A one-dimensional mixture of three Bose gases and one Fermi gas with contact repulsion

Spinless particles fill an infinite line, with ħ = 1, total density 1 and pair potentials λc δ(x − x′). We bound the ground-state energy per particle, E, at λ = 0.05, 0.2, 1 and 2.

Species | Density | Mass | c with A | c with B | c with C | c with D
A (boson) | 0.4 | 1 | 8 | 4 | 1 | 3
B (boson) | 0.1 | 1 | 4 | 6 | 1 | 1
C (boson) | 0.4 | 1 | 1 | 1 | 5 | 1
D (fermion) | 0.1 | 1 | 3 | 1 | 1 | –

Bounds on E and e(γ) are rounded outwards (lower ones down, upper ones up). Gaps come from the printed numbers.

A Lieb–Liniger gas of density n, inverse mass μ and coupling g has the energy density μn³e(γ)/2, with γ = g/(μn). Here e rises from γ at weak coupling to π²/3, and is enclosed from its integral equation, at the unrounded γ. The lowest state of any symmetry is bosonic, so this is a lower bound for any set of species that share μ and g. Split H into such pieces, where the μ's of those that hold a species add to at most its 1/mass, and the g's of those that hold a pair to at most its λc. The pieces' energies add to a lower bound. Like fermions never meet, so their coupling counts as ∞.

λ | Piece | n | μ | g | γ | e(γ) ≥ | Energy
0.05 | ABCD | 1 | 0.21 | 0.05 | 0.238 | 0.1924 | 0.02020
0.05 | AB | 0.5 | 0.39 | 0.15 | 0.769 | 0.5206 | 0.01269
0.05 | AD | 0.5 | 0.22 | 0.1 | 0.909 | 0.5938 | 0.00816
0.05 | A | 0.4 | 0.18 | 0.1 | 1.39 | 0.8161 | 0.00470
0.05 | B | 0.1 | 0.4 | 0.1 | 2.50 | 1.211 | 0.00024
0.05 | C | 0.4 | 0.79 | 0.2 | 0.633 | 0.4448 | 0.01124
0.05 | D | 0.1 | 0.57 | ∞ | ∞ | 3.289 | 0.00094
So E ≥ 0.0581.
0.2 | ABCD | 1 | 0.24 | 0.2 | 0.833 | 0.55472 | 0.06657
0.2 | AB | 0.5 | 0.37 | 0.6 | 3.24 | 1.4139 | 0.03270
0.2 | AD | 0.5 | 0.24 | 0.4 | 3.33 | 1.4359 | 0.02154
0.2 | A | 0.4 | 0.15 | 0.4 | 6.67 | 2.0035 | 0.00962
0.2 | B | 0.1 | 0.39 | 0.4 | 10.3 | 2.3285 | 0.00045
0.2 | C | 0.4 | 0.76 | 0.8 | 2.63 | 1.2505 | 0.03041
0.2 | D | 0.1 | 0.52 | ∞ | ∞ | 3.2898 | 0.00086
So E ≥ 0.1621.
1 | ABCD | 1 | 0.45 | 1 | 2.22 | 1.1249 | 0.2531
1 | AB | 0.5 | 0.33 | 3 | 18.2 | 2.6767 | 0.0552
1 | AD | 0.5 | 0.22 | 2 | 18.2 | 2.6767 | 0.0368
1 | B | 0.1 | 0.22 | 2 | 90.9 | 3.1498 | 0.0003
1 | C | 0.4 | 0.55 | 4 | 18.2 | 2.6767 | 0.0471
1 | D | 0.1 | 0.33 | ∞ | ∞ | 3.2898 | 0.0005
So E ≥ 0.393. Unused coupling: AA 2.
2 | ABCD | 1 | 0.7 | 2 | 2.86 | 1.313 | 0.4596
2 | AB | 0.5 | 0.18 | 6 | 66.7 | 3.101 | 0.0349
2 | AD | 0.5 | 0.12 | 4 | 66.7 | 3.101 | 0.0233
2 | B | 0.1 | 0.12 | 4 | 333 | 3.250 | 0.0002
2 | C | 0.4 | 0.3 | 8 | 66.7 | 3.101 | 0.0298
2 | D | 0.1 | 0.18 | ∞ | ∞ | 3.289 | 0.0003
So E ≥ 0.548. Unused coupling: AA 4.

From above, a group of species shares one Lieb–Liniger wavefunction, with μ averaged over its particles and g over its pairs. Groups that overlap are independent, and add the mean field λc n n′ for each two of their species. Separate domains divide the line; n is then the density inside one, and its energy is weighted by its share.

λ | Group | Domain (share) | n | μ | g | γ | e(γ) ≤ | Energy
0.05 | AB | 1 (1) | 0.5 | 1 | 0.332 | 0.664 | 0.4626 | 0.02891
0.05 | C | 1 (1) | 0.4 | 1 | 0.25 | 0.625 | 0.4404 | 0.01409
0.05 | D | 1 (1) | 0.1 | 1 | ∞ | ∞ | 3.290 | 0.00165
Mean field adds 0.01850, so E ≤ 0.0632.
0.2 | AB | 1 (1) | 0.5 | 1 | 1.328 | 2.66 | 1.258 | 0.07863
0.2 | C | 1 (1) | 0.4 | 1 | 1 | 2.50 | 1.212 | 0.03878
0.2 | D | 1 (1) | 0.1 | 1 | ∞ | ∞ | 3.290 | 0.00165
Mean field adds 0.07400, so E ≤ 0.1931.
1 | A | 1 (0.79) | 40/79 | 1 | 8 | 15.8 | 2.602 | 0.1334
1 | C | 1 (0.79) | 40/79 | 1 | 5 | 9.88 | 2.302 | 0.1180
1 | B | 2 (0.21) | 10/21 | 1 | 6 | 12.6 | 2.467 | 0.0280
1 | D | 2 (0.21) | 10/21 | 1 | ∞ | ∞ | 3.290 | 0.0373
Mean field adds 0.2502, so E ≤ 0.567.
2 | A | 1 (0.8) | 0.5 | 1 | 16 | 32.0 | 2.916 | 0.1458
2 | C | 1 (0.8) | 0.5 | 1 | 10 | 20.0 | 2.725 | 0.1363
2 | B | 2 (0.2) | 0.5 | 1 | 12 | 24.0 | 2.807 | 0.0351
2 | D | 2 (0.2) | 0.5 | 1 | ∞ | ∞ | 3.290 | 0.0411
Mean field adds 0.5000, so E ≤ 0.859.

Method | λ = 0.05 | λ = 0.2 | λ = 1 | λ = 2
E ≥, pieces of one species (0.03 s per λ) | 0.0368 | 0.0923 | 0.169 | 0.189
E ≥, pieces of up to two species (0.09 s) | 0.0572 | 0.1564 | 0.331 | 0.411
E ≥, pieces of up to three species (0.2 s) | 0.0579 | 0.1599 | 0.369 | 0.491
E ≥, pieces of up to four species (0.2 s) | 0.0581 | 0.1621 | 0.393 | 0.548
E ≤, all independent | 0.0634 | 0.1984 | 0.700 | 1.250
E ≤, one group | 1.6450 | 1.6450 | 1.645 | 1.645
E ≤, all apart | 0.1630 | 0.4349 | 1.021 | 1.261
E ≤, best grouping | 0.0632 | 0.1931 | 0.567 | 0.859
best gap/upper bound | 8.1% | 16% | 31% | 36%